Four protons in the 0h11/2 shell with a delta force: bounds on the lowest I = 2 level

Four protons occupy one j = 11/2 orbit, a finite basis of 12 states, as in the simplest model of ¹⁵⁰Er on a ¹⁴⁶Gd core. In MeV,
H = −2 n₀ − 0.49 n₂ − 0.26 n₄ − 0.16 n₆ − 0.11 n₈ − 0.06 n₁₀,
where n_J counts the pairs of angular momentum J = 0, 2, …, 10. The pair energies are those of an attractive contact force, scaled and rounded. Bound E, the lowest of the three levels with total spin I = 2.

Bounds are rounded outwards (lower ones down, upper ones up), and the certificate's collected terms down. Gaps and percentages come from the printed numbers.

⟨H⟩ depends only on the mean n_J ≥ 0, so minimizing it under any conditions that every state obeys bounds E from below. There are 4·3/2 = 6 pairs, so E ≥ 6·(−2) = −12. Written as a sum over pairs, I² fixes X = 6 n₂ + 20 n₄ + 42 n₆ + 72 n₈ + 110 n₁₀ at I(I + 1) + 4·2·j(j + 1) = 6 + 286 = 292. These sum rules give −6.851, at n₀ = 184/55 and n₁₀ = 146/55.

The square of the rank-k multipole operator (k = 2, …, 11) can't be negative. Recoupled into pairs, it is G_k = 4 + 2 Σ R_k(J) n_J ≥ 0, with R_k(J) = −12{11/2 11/2 J; 11/2 11/2 k} (a 6j symbol). With v particles unpaired (the seniority), the quasi-spin Casimir gives n₀ = (4 − v)(10 − v)/24. The levels divide into 1 with v = 2 and 2 with v = 4, so n₀ ≤ 2/3.

Of these 11 inequalities the minimum violates six. Each step imposes the violated one that raises the bound most. Only the closest runners-up are named, and bounds come from the unrounded minima.
1. Imposing n₀ ≤ 2/3 gives E ≥ −2.872, at n₀ = 2/3, n₂ = 17/6 and n₁₀ = 5/2. In its place, G₁₁ (which was −2.7) would give −4.426, G₃ (which was −5.0) would give −4.643 and G₅ (which was −4.5) would give −4.960.
2. G₃ = 4 − (6006 n₀ + 3198 n₂ − 1058 n₄ − 2730 n₆ + 294 n₈ + 2574 n₁₀)/3003 is −2.49 there. Imposing G₃ ≥ 0 gives E ≥ −2.635, at n₀ = 2/3, n₂ = 83/42, n₆ ≈ 1.31 and n₁₀ ≈ 2.05. In its place, G₁₁ (which was −0.76) would give −2.687.
Now all 11 hold. For a certificate, subtract the conditions with rounded multipliers, collect terms, and give all 6 pairs the lowest coefficient:
H ≥ H − 1.4 (2/3 − n₀) − 0.0952 G₃ − 0.00394 (X − 292)
≥ −0.1637 − 0.4096 n₀ − 0.4123 n₂ − 0.3724 n₄ − 0.4121 n₆ − 0.3844 n₈ − 0.4118 n₁₀
≥ −0.1637 − 6·0.4123 ≥ −2.638. The unrounded certificate, which isn't printed, proves the stronger −2.635.
Leaving out one group at a time, the linear program falls to −3.955 without seniority and to −2.872 without the odd-rank G_k, and can spare the even-rank G_k.

Trial states in this sector bound E from above. One of greatest G₂, with n_J ≈ 0.55, 1.07, 1.62, 0.71, 0.07, 1.99, gives E ≤ −2.282. The best I = 2 vector in 31 determinants (8 ms), with n_J ≈ 0.67, 1.23, 0.94, 0.80, 0.70, 1.65, gives E ≤ −2.488. (The state of seniority 2 does as well, to three decimals.) The best vector's excess of 0.150 MeV over −2.638 comes from the certificate's terms (multiplier times value in the unrounded state), led by 0.0952·0.935 for G₃ (59%), 0.0399·0.945 for n₄ (25%) and 0.0279·0.702 for n₈ (13%).

For O of the form a†a†a† (T1) or a†a†a (T2), the three-body terms of O†O + OO† ≥ 0 cancel, which leaves 28 matrix conditions on the n_J, of size ≤ 6. Step 2 violates twelve, above all T2 at rank 5/2. That one implies −102 n₀ − 35 n₂ + 205 n₄ + 35 n₆ + 92 n₈ − 42 n₁₀ ≥ 0, where step 2 has −177, and this cut alone gives −2.597. With all 28, a minimum (uncertified) has n_J ≈ 0.67, 1.46, 0.64, 0.93, 0.57, 1.73.
conditions | E ≥ | gap | time
sum rules | −6.851 | 312% | <1 ms
linear program | −2.635 | 11% | <1 ms
+ T1 | −2.635 | 11% | 20 ms
+ T2 | −2.532 | 3.1% | 50 ms
Gaps to the upper bound are shares of the 1.397 MeV of binding below −1.091, the mean energy of all states. So −2.532 ≤ E ≤ −2.488 MeV, with the lower bound from the T2 row, whose own certificate isn't printed.

Nearby spins have these numbers of levels, two lower bounds and upper bound.
I | levels | linear program | + T1, T2 | E ≤
0 | 2 | −4.01 | −4.01 | −4.00
2 | 3 | −2.64 | −2.54 | −2.48
3 | 1 | −1.68 | −1.55 | −1.16
4 | 4 | −2.58 | −2.49 | −2.26
5 | 2 | −1.61 | −1.49 | −1.21
6 | 4 | −2.50 | −2.41 | −2.15
7 | 2 | −1.51 | −1.40 | −1.15
8 | 4 | −2.38 | −2.28 | −2.10
The ground state lies at or below −4.00. Run on all 15 possible spins, listed or not, the linear program proves that it has I = 0, the least bound among the rest being −2.64 at I = 2.